Delsarte–Yudin and Cohn–Woo three-point bounds for 18 particles on the sphere S¹⁵ with the Riesz repulsion 1/r⁴

N = 18 classical particles lie on the unit sphere in ℝ¹⁶, and r is the chord between two. The energy E sums 1/r⁴ over all 153 pairs, and E₀ is its minimum.

Bounds are rounded outwards (lower ones down, upper ones up). The percentages that pairs and triples leave or close come from the printed bounds.

With t = x·y = 1 − r²/2, a pair has f(t) = 1/(2 − 2t)². The zonal polynomials of S¹⁵ are P₁ = t, P₂ = (16t² − 1)/15, P₃ = (6t³ − t)/5, P₄ = (120t⁴ − 36t² + 1)/85, … By the addition theorem, each structure factor S_k = 1 + (1/9) Σ_pairs P_k(t) is a sum of squares. For h = Σ c_k P_k,
E = 162 c₀ − 9 h(1) + Σ_pairs (f − h) + 9 Σ_(k≥1) c_k S_k,
so E₀ ≥ 162 c₀ − 9 h(1) if h ≤ f and c₁, c₂, … ≥ 0.

Where should h touch f? The uniform moments are ⟨t^j⟩ = 0, 1/16, 0, … If S₁ to S_m vanished, a particle's 17 partners would have Σ t^j = 18⟨t^j⟩ − 1 = −1, 1/8, −1, … up to j = m. Rule m, the Gauss or Radau quadrature for these sums, puts w partners at each root t of a polynomial. As f's derivatives are nonnegative, its Hermite interpolant there is an h ≤ f. Each has c_k ≥ 0, and proves E₀ ≥ 9 Σ w f. The last column is the rule's own 1 + Σ w P_(m+1)(t), which no real configuration can make negative. All entries are calculated from the unrounded t and w.
m | polynomial | t (w) | f(t) | lower bound | S_(m+1)
1 | 17t + 1 | −1/17 (17) | 0.2230 | 34.118 | −0.071
2 | (t + 1)(128t + 7) | −1 (0.07), −0.055 (16.93) | 0.06250, 0.2247 | 34.277 | 1.1
At m = 3, 8t² + 120t + 7 has a root outside (−1, 1). Rule 2 has S₄ = 1.3, S₅ = 0.87, S₆ = 1.0, S₇ = 0.94, S₈ = 1.1, and nothing negative up to k = 14, so by duality those degrees add nothing.

For an explicit h of degree 2, round the nodes to −1, −0.05, −0.05 (doubled where h is tangent). Calculated unrounded and shown to 5 decimals, f's divided differences are
order 0: 0.0625, 0.22676, 0.22676
order 1: 0.1729, 0.43192
order 2: 0.27265
h = 0.0625 + 0.1729(t + 1) + 0.27265(t + 1)(t + 0.05)
= 0.24903 + 0.45918t + 0.27265t²
= 0.26608 + 0.45918 P₁ + 0.25561 P₂.
Here f − h = (t + 1)(t + 0.05)² f⁽³⁾(ξ)/6 ≥ 0, h(1) = 0.98087 and E₀ ≥ 34.27.

Could real particles follow rule 2? Call its shells A, B. The polynomials ℓ_a = Σ ℓ_ak P_k that are 1 on shell a and 0 on the others are −0.0579 − 1.0579 P₁, 1.0579 + 1.0579 P₁. Sums of their products would be uniform averages, so a pair in shell c, at t, would carry 18 Σ ℓ_ak ℓ_bk P_k(t)/n_k − ℓ_a(1)δ_bc − ℓ_b(1)δ_ac triangles with the other sides a and b, where n_k = 1, 16 counts harmonics. The table uses the unrounded t and ℓ.
ab on c | Gram determinant | count
AA on A | −4 | 1.033
AB on A | −1.112 | −1.958
BB on A | −0.012 | 18.884
AA on B | −1.112 | −0.009
AB on B | −0.012 | 0.083
BB on B | 0.991 | 15.843
The count is negative for AB on A and AA on B. The count is positive, although a negative determinant forbids the triangle, for AA on A, BB on A and AB on B.

For three distinct particles x, y, z let u = x·y, v = x·z, p = y·z − uv and q = (1 − u²)(1 − v²). The zonal polynomials of the azimuths about x become Q₀ = 1, Q₁ = p, Q₂ = (15p² − q)/14, Q₃ = (17p³ − 3pq)/14, Q₄ = (323p⁴ − 102p²q + 3q²)/224, Q₅ = (399p⁵ − 190p³q + 15pq²)/224, … Averaged over triples, M_k[i, j] = 16⟨u^i v^j Q_k⟩ + ⟨u^(i+j) (1 − u²)^k⟩ is positive semidefinite, by the same addition theorem, and the Gram determinant requires q ≥ p². A semidefinite program adds this up to total degree D, and interval arithmetic verifies its bound.
D | moments | nearest shells t (w) with w > 0.06, uncertified | lower bound | seconds
4 | 10 | −1 (0.1), −0.16 (0.5), −0.05 (16.5) | 34.298 | 0.1
6 | 22 | −0.87 (0.1), −0.06 (15.4), −0.0006 (1.5) | 34.324 | 0.3
8 | 40 | −0.9 (0.1), −0.18 (1), −0.05 (15.9) | 34.3655 | 0.5
10 | 66 | −0.95 (0.1), −0.11 (1.9), −0.06 (13.5), 0.03 (1.6) | 34.3712 | 0.9
12 | 101 | −0.95 (0.1), −0.08 (10.2), −0.03 (6.3), 0.06 (0.5) | 34.3714 | 2.6
14 | 146 | −0.94 (0.1), −0.07 (14.6), 0.01 (2.3) | 34.3715 | 6.3

The best of 1000 numerical descents has, numerically, 2 kinds of site (16 + 2). Its pairs lie at t = −1 (×1), −1/15 (×120), 0 (×32), where f = 0.06250, 0.2197, 0.2500. Its verified energy gives 34.3715 ≤ E₀ ≤ 34.4297. Random positions average 48.68, so the correlation energy (the amount that the upper bound saves) is 14.25. Pairs alone leave 1.1% of the correlation energy. Triples close 13.8% of that at D = 4, 30.8% at D = 6, 58.0% at D = 8, 61.7% at D = 10, 61.8% at D = 12 and 61.9% at D = 14, leaving 0.41%.

At D = 8 the gain over pairs (uncertified) falls to 19% without M₁ and 14% without M₂. It stays above 95% without any one of q ≥ p², M₀, M₃ and M₄. At D = 14, S₁ to S₄ are 0.0011, 0.013, 1.1, 1.2 in the relaxed optimum and 0, 0.048, 1.1, 1.3 in the trial. On the trial, the certificate's slack comes from M₂ (98%) and smaller terms (2%). No pair's slack can exceed the gap, so interval bounds on it show that a ground state has every r in [0.62, 0.78] or [0.85, 2].